Completing the square for a sum of exponentials

(a) A particle in three dimensions has H = −∇² + V with V = −8e^(−r) − 2e^(−2r) (ħ²/2m = 1). E₀ is its lowest energy. Bound E₀ from below by factorizing H, and from above by a trial state.
(b) As in (a), with V = −12e^(−r) − 2e^(−2r).

Bounds are rounded outwards (lower ones down, upper ones up). Gaps, and the percentages by which bounds miss, come from the rounded numbers as printed.

(a) The ground state has no node, so work among s states. On u = rψ, with u(0) = 0, H acts as −u″ + Vu. Put z = 1 − e^(−r) ∈ (0, 1), so that z′ = 1 − z and V = −10 + 12z − 2z².

For real W(r), integrating ‖u′ + Wu‖² by parts gives H = A†A + U, with A = d/dr + W and U = V + W′ − W² (it is enough to treat u that vanish near r = 0). As A†A ≥ 0, E₀ ≥ inf U, and a number lies under U if the difference can be written with no negative term.

With W = a/z, U = −(a² + a)/z² + a/z − 10 + 12z − 2z², and inf U is largest near a = −0.341. For W = −1/(2z),
  W′ = 1/(2z²) − 1/(2z) and W² = 1/(4z²)
  U = 1/(4z²) − 1/(2z) − 10 + 12z − 2z²
  z²(U + 23/4) = 1/4 − z/2 − 17z²/4 + 12z³ − 2z⁴ = (z − 1/3)²[z(32/3 − 2z) + 71/36] + (10/9)(z − 1/6)² ≥ 0
so E₀ ≥ −23/4 = −5.75.

With W = a/z + bz, U = −(a² + a)/z² + a/z − 2ab + b − 10 + (12 − b)z − (b² + 2)z², and inf U is largest near a = −0.677 and b = 2.21. For W = 13z/6 − 2/(3z),
  W′ = 2/(3z²) − 2/(3z) + 13/6 − 13z/6 and W² = 4/(9z²) − 26/9 + 169z²/36
  U = 2/(9z²) − 2/(3z) − 89/18 + 59z/6 − 241z²/36
  z²(U + 5/2) = 2/9 − 2z/3 − 22z²/9 + 59z³/6 − 241z⁴/36 = (z − 1/3)²[(1 − z)(143/108 + 241z/36) + 5/9] + (13/972 − 5z/486) ≥ 0
so E₀ ≥ −5/2 = −2.5.

Upper bound. The mean energy of any trial state is at least E₀. The state u = z e^(−ar) has ⟨zⁿ⁺¹⟩/⟨zⁿ⟩ = (n + 3)/(2a + n + 3), and kinetic energy a(a + 1). So ⟨H⟩ = a(a + 1) − 10 + 36/(2a + 3) − 12/((a + 2)(2a + 3)), which has a minimum near a = 0.816, and a = 2/3 gives E₀ ≤ 10/9 − 10 + 108/13 − 27/26 = −379/234 < −1.619.

A more flexible state does better. Take u = (1 + 11z/4)φ with φ = z e^(−5r/4), so that u′/φ = 1/z + 13/4 − 143z/16. Averaging over the normalized φ², ⟨zⁿ⁺¹⟩/⟨zⁿ⟩ = 2(n + 3)/(2n + 11), so ⟨1/z²⟩ = 63/8, ⟨1/z⟩ = 9/4, ⟨z⟩ = 6/11, ⟨z²⟩ = 48/143, ⟨z³⟩ = 32/143 and ⟨z⁴⟩ = 384/2431. Then
  norm = ⟨1 + 11z/2 + 121z²/16⟩ = 1 + 3 + 33/13 = 85/13
  kinetic = ⟨1/z² + 13/(2z) − 117/16 − 1859z/32 + 20449z²/256⟩ = 63/8 + 117/8 − 117/16 − 507/16 + 429/16 = 165/16
  potential = ⟨−10 − 43z − 93z²/8 + 319z³/4 − 121z⁴/8⟩ = −10 − 258/11 − 558/143 + 232/13 − 528/221 = −53238/2431
and E₀ ≤ (165/16 − 53238/2431)/(85/13) < −1.772.

So −2.500 ≤ E₀ ≤ −1.772, a gap of 41% of the binding energy. Numerically (uncertified) E₀ ≈ −1.7755. On the same scale the lower bounds −5.750 and −2.500 miss it by 224% and 41%, and the upper bounds −1.619 and −1.772 by 8.8% and 0.20%. In the numerical state, and for the last W, ⟨A†A⟩ makes up 15% of E₀ + 5/2 and ⟨U + 5/2⟩ the other 85%.

(b) Put z = 1 − e^(−r) ∈ (0, 1), so that z′ = 1 − z and V = −14 + 16z − 2z².

With W = a/z, U = −(a² + a)/z² + a/z − 14 + 16z − 2z², and inf U is largest near a = −0.356. For W = −1/(2z),
  W′ = 1/(2z²) − 1/(2z) and W² = 1/(4z²)
  U = 1/(4z²) − 1/(2z) − 14 + 16z − 2z²
  z²(U + 17/2) = 1/4 − z/2 − 11z²/2 + 16z³ − 2z⁴ = (z − 1/4)²[z(15 − 2z) + 5/8] + (3/2)(z − 3/8)² ≥ 0
so E₀ ≥ −17/2 = −8.5.

With W = a/z + bz, U = −(a² + a)/z² + a/z − 2ab + b − 14 + (16 − b)z − (b² + 2)z², and inf U is largest near a = −0.684 and b = 2.75. For W = 11z/4 − 2/(3z),
  W′ = 2/(3z²) − 2/(3z) + 11/4 − 11z/4 and W² = 4/(9z²) − 11/3 + 121z²/16
  U = 2/(9z²) − 2/(3z) − 91/12 + 53z/4 − 153z²/16
  z²(U + 869/200) = 2/9 − 2z/3 − 1943z²/600 + 53z³/4 − 153z⁴/16 = (1 − z)[(z − 1/3)²(11/16 + 153z/16) + 2(z − 79/300)² + 109/45000] + 17/3600 ≥ 0
so E₀ ≥ −869/200 = −4.345.

Upper bound. The state u = z e^(−ar) has ⟨zⁿ⁺¹⟩/⟨zⁿ⟩ = (n + 3)/(2a + n + 3), and kinetic energy a(a + 1). So ⟨H⟩ = a(a + 1) − 14 + 48/(2a + 3) − 12/((a + 2)(2a + 3)), which has a minimum near a = 1.06, and a = 1 gives E₀ ≤ 2 − 14 + 48/5 − 4/5 = −16/5 = −3.2.

A more flexible state does better. Take u = (1 + 5z/2)φ with φ = z e^(−3r/2), so that u′/φ = 1/z + 5/2 − 35z/4. Averaging over the normalized φ², ⟨zⁿ⁺¹⟩/⟨zⁿ⟩ = (n + 3)/(n + 6), so ⟨1/z²⟩ = 10, ⟨1/z⟩ = 5/2, ⟨z⟩ = 1/2, ⟨z²⟩ = 2/7, ⟨z³⟩ = 5/28 and ⟨z⁴⟩ = 5/42. Then
  norm = ⟨1 + 5z + 25z²/4⟩ = 1 + 5/2 + 25/14 = 37/7
  kinetic = ⟨1/z² + 5/z − 45/4 − 175z/4 + 1225z²/16⟩ = 10 + 25/2 − 45/4 − 175/8 + 175/8 = 45/4
  potential = ⟨−14 − 54z − 19z²/2 + 90z³ − 25z⁴/2⟩ = −14 − 27 − 19/7 + 225/14 − 125/84 = −2447/84
and E₀ ≤ (45/4 − 2447/84)/(37/7) = −751/222 < −3.382.

So −4.345 ≤ E₀ ≤ −3.382, a gap of 28% of the binding energy. Numerically (uncertified) E₀ ≈ −3.3935. On the same scale the lower bounds −8.500 and −4.345 miss it by 150% and 28%, and the upper bounds −3.200 and −3.382 by 5.7% and 0.34%. In the numerical state, and for the last W, ⟨A†A⟩ makes up 17% of E₀ + 869/200 and ⟨U + 869/200⟩ the other 83%.